Bounds on the pair-binding energy of a pentagonal bipyramid in the attractive Hubbard model

The seven sites have one orbital each, and the 15 bonds are 1–2–3–4–5–6, 1–5, 1–6, 1–7, 2–6, 2–7, 3–6, 3–7, 4–6, 4–7 and 5–7. The Hamiltonian is H = −t Σ hᵢⱼ + U Σ nᵢ↑nᵢ↓, where hᵢⱼ = Σσ (c†ᵢσ cⱼσ + h.c.) hops along a bond. Here t = 1 and U = −1, so energies are in units of t.

E(N) is the lowest energy of this finite lattice model with N electrons and any spin. We bound Δ = E(6) + E(4) − 2E(5).

Bounds are rounded outwards (lower ones down, upper ones up). Differences and percentages come from the printed numbers.

The one-electron levels are −4.3166, −0.6180 (twice), 0, 1.6180 (twice) and 2.3166, so five free electrons leave an open shell, with three in the two orbitals at −0.6180.

energy | N = 4 | N = 5 | N = 6 | second difference
free electrons | −9.8692 | −10.4872 | −11.1052 | 0.0000
least interaction energy | −2 | −2 | −3 | −1
best determinant found (upper bounds) | −10.593 | −11.440 | −12.580 | −0.293
Lanczos vector (upper bounds) | −10.741 | −11.496 | −12.650 | −0.399

The Lanczos vectors have spins 0, 1/2 and 0. To prove Δ < 0, a lower bound on E(5) must exceed the mean of its neighbours' upper bounds, −11.6955. For each N we minimize ⟨H⟩ over moments for which ⟨A†B⟩ is a positive semidefinite matrix and ⟨A†(Σnᵢ − N)⟩ = 0, averaging over the 20 permutations of the sites that preserve H, and verify the dual solution in interval arithmetic. For N = 5 every multiplet has a member with total Sᶻ = ½, so that is fixed too. At odd N, operators that lead to an impossible sector are set to annihilate the state. Rung 0 draws A and B from 1, cᵢσ, nᵢ, nᵢ↑nᵢ↓, cᵢ↑cᵢ↓ and the spins Sᵢ, and each later rung adds a family, all together with adjoints, spin-rotated images and i ↔ j.

rung | added | most moments | seconds | E(4) ≥ | E(5) ≥ | E(6) ≥ | Δ ≥ | Δ ≤
0 | – | 49 | 0.1 | −11.870 | −12.488 | −14.106 | −2.984 | 1.585
1 | nᵢ↓cᵢ↑ on the 7 sites | 67 | 0.1 | −10.983 | −11.670 | −12.770 | −0.761 | −0.051
2 | c†ⱼ↓cᵢ↑cᵢ↓ on the 15 bonds | 161 | 0.3 | −10.972 | −11.636 | −12.760 | −0.740 | −0.119
3 | nᵢcⱼ↑ on the 15 bonds | 283 | 0.8 | −10.809 | −11.567 | −12.681 | −0.498 | −0.257
4 | c†ᵢσ cⱼσ′ and cᵢσ cⱼσ′ on the 15 bonds | 367 | 1.6 | −10.759 | −11.541 | −12.668 | −0.435 | −0.309
5 | c†ₖ↓cᵢ↑cᵢ↓ on the 6 pairs i, k two bonds apart | 413 | 1.5 | −10.758 | −11.520 | −12.659 | −0.425 | −0.351
6 | nᵢcₖ↑ on the 6 pairs i, k two bonds apart | 430 | 2.1 | −10.751 | −11.511 | −12.656 | −0.415 | −0.369
7 | Sᶻᵢcⱼ↑ + S⁻ᵢcⱼ↓ on the 15 bonds | 624 | 4.7 | −10.744 | −11.505 | −12.653 | −0.405 | −0.381

Rung 1 is the first to prove Δ < 0, so no chemical potential makes N = 5 the ground state. Moving one electron between two separate copies that hold 5 each lowers their total energy by 0.381 to 0.405. Rung 4 shows that the determinants' −0.293 is too high. The last brackets on the three energies are 0.003, 0.009 and 0.003 wide, which makes that on Δ 0.024 wide, or 6.0% of the trial states' |Δ|.

Rung 7 gives these bounds when it is told less about the sector. With only the mean number fixed, it admits an equal mixture of 4 and 6 electrons, so no list of operators could prove Δ < 0.

rung 7 with | E(4) ≥ | E(5) ≥ | E(6) ≥ | Δ ≥ | Δ ≤
no condition on Sᶻ | −10.744 | −11.642 | −12.653 | −0.405 | −0.107
only ⟨Σnᵢ⟩ = N | −10.746 | −11.706 | −12.653 | −0.407 | 0.021

These are some of the last rung's uncertified moments, with the symmetry-averaged trial states' in brackets.

moment | N = 4 | N = 5 | N = 6
⟨n₁⟩ | 0.665 (0.665) | 0.867 (0.867) | 1.069 (1.069)
⟨n₆⟩ | 0.338 (0.338) | 0.333 (0.332) | 0.327 (0.326)
Σ⟨nᵢ↑nᵢ↓⟩ | 0.943 (0.937) | 1.101 (1.081) | 1.630 (1.626)

Around other electron numbers, rung 7 gives:

N | E(N) ≥ | E(N) ≤ | Δ ≥ | trial Δ | Δ ≤
2 | −8.793 | −8.792 | – | – | –
3 | −9.554 | −9.553 | −0.431 | −0.427 | −0.425
4 | −10.744 | −10.741 | 0.423 | 0.433 | 0.439
5 | −11.505 | −11.496 | −0.405 | −0.399 | −0.381
6 | −12.653 | −12.650 | 0.966 | 0.977 | 0.983
7 | −12.829 | −12.827 | −0.514 | −0.508 | −0.504
8 | −13.515 | −13.512 | 1.768 | 1.776 | 1.782
9 | −12.427 | −12.421 | – | – | –